Spectral gap of a quantum graph with nine vertices and 13 wires

The wires are EG, FG of length 1; AB, AD, CF, EI, FH, GH of length 2; AC, BG, BH, CD, DE of length 3. The Hamiltonian is −d²/dx², with ψ continuous and outgoing slopes that add up to zero at each vertex, so λ₁ = 0. Bound the gap λ₂. Does deleting a wire raise it or lower it?

Bounds are rounded outwards (lower ones down, upper ones up). Percentages and ratios come from the printed bounds.

Cutting EI disconnects the graph, so rearrangement compares it only with an interval of the same length 29 (Nicaise): λ₂ ≥ π²/841 ≥ 0.0117.

From above, take ψ linear on each wire, with A = 6, B = −2, C = 6, D = 7, E = −4, F = −3, G = −5, H = −6, I = −6.

wire | ℓ | ∫ψ′² | ∫ψ | ∫ψ²
AB | 2 | 32 | 4 | 56/3
AC | 3 | 0 | 18 | 108
AD | 2 | 1/2 | 13 | 254/3
BG | 3 | 3 | −21/2 | 39
BH | 3 | 16/3 | −12 | 52
CD | 3 | 1/3 | 39/2 | 127
CF | 2 | 81/2 | 3 | 18
DE | 3 | 121/3 | 9/2 | 37
EG | 1 | 1 | −9/2 | 61/3
EI | 2 | 2 | −10 | 152/3
FG | 1 | 4 | −4 | 49/3
FH | 2 | 9/2 | −9 | 42
GH | 2 | 1/2 | −11 | 182/3
all | 29 | 134 | 1 | 2023/3

With its mean removed, λ₂ ≤ 134/(2023/3 − 1²/29) = 5829/29332 ≤ 0.1988.

On all such functions, ∫ψ′² − 0.18∫ψ² has the diagonal (0.9133, 0.6867, 0.6867, 0.6867, 1.473, 1.7, 2.413, 0.9133, 0.38) and the off-diagonals −1.03 for ℓ = 1, −0.56 for ℓ = 2 and −0.4233 for ℓ = 3. Of its pivots 0.913, 0.343, 0.294, −3.02, 1.53, 1.66, 1.54, 0.269, 0.119, one is negative, so these functions' gap exceeds 0.18. The rest of a general ψ vanishes at the vertices, adds its energy without a cross term, and costs at least π²/9. By Cauchy–Schwarz, 1/λ₂ ≤ 1/0.18 + 9/π², so λ₂ ≥ 0.1546. Dividing the wires into equal elements, the same two arguments give:

length | nodes | lower | upper | width/upper | time
1 | 25 | 0.1786 | 0.1820 | 1.9% | 2 ms
1/2 | 54 | 0.17908 | 0.17991 | 0.46% | 5 ms
1/4 | 112 | 0.17919 | 0.17940 | 0.12% | 10 ms
1/8 | 228 | 0.179221 | 0.179273 | 0.029% | 50 ms

On a wire of length ℓ, a solution of energy k² is fixed by its end values, which allows an exact count. The number of levels below k² is Σ⌊kℓ/π⌋ plus the number of negative Gaussian pivots of the vertex matrix with diagonal Σ cot kℓ and off-diagonals −1/sin kℓ.

Here every kℓ is below π, so only the pivots count.

k | pivots, A to I | count
0.42335 | 2.08, 0.647, 0.279, −24.9, 3.46, 3.78, 3.34, 0.117, 0.00046 | 1
0.42336 | 2.08, 0.647, 0.279, −24.9, 3.46, 3.78, 3.34, 0.117, −0.00028 | 2

The count alone gives 0.1792252 ≤ λ₂ ≤ 0.1792337, and its lower bound is 15 times the first one.

Deleting a wire removes both a connection and some length. The same count is repeated for each wire that lies on a loop.

deleted | trial ψ at its vertices | new λ₂ ≥ | new λ₂ ≤ | change of midpoint
DE | 7, −4 | 0.11639 | 0.11640 | −35%
CF | 6, −3 | 0.098127 | 0.098128 | −45%
AB | 6, −2 | 0.096915 | 0.096916 | −46%
BH | −2, −6 | 0.17328 | 0.17329 | −3.3%
BG | −2, −5 | 0.17394 | 0.17395 | −2.9%
FH | −3, −6 | 0.17268 | 0.17269 | −3.7%
FG | −3, −5 | 0.15616 | 0.15617 | −13%
AD | 6, 7 | 0.15726 | 0.15727 | −12%
CD | 6, 7 | 0.20497 | 0.20498 | +14%
EG | −4, −5 | 0.063337 | 0.063338 | −65%
GH | −5, −6 | 0.18960 | 0.18961 | +5.8%
AC | 6, 6 | 0.20110 | 0.20111 | +12%

Among these, the largest rise is 14%, for CD, and the largest fall is 65%, for EG.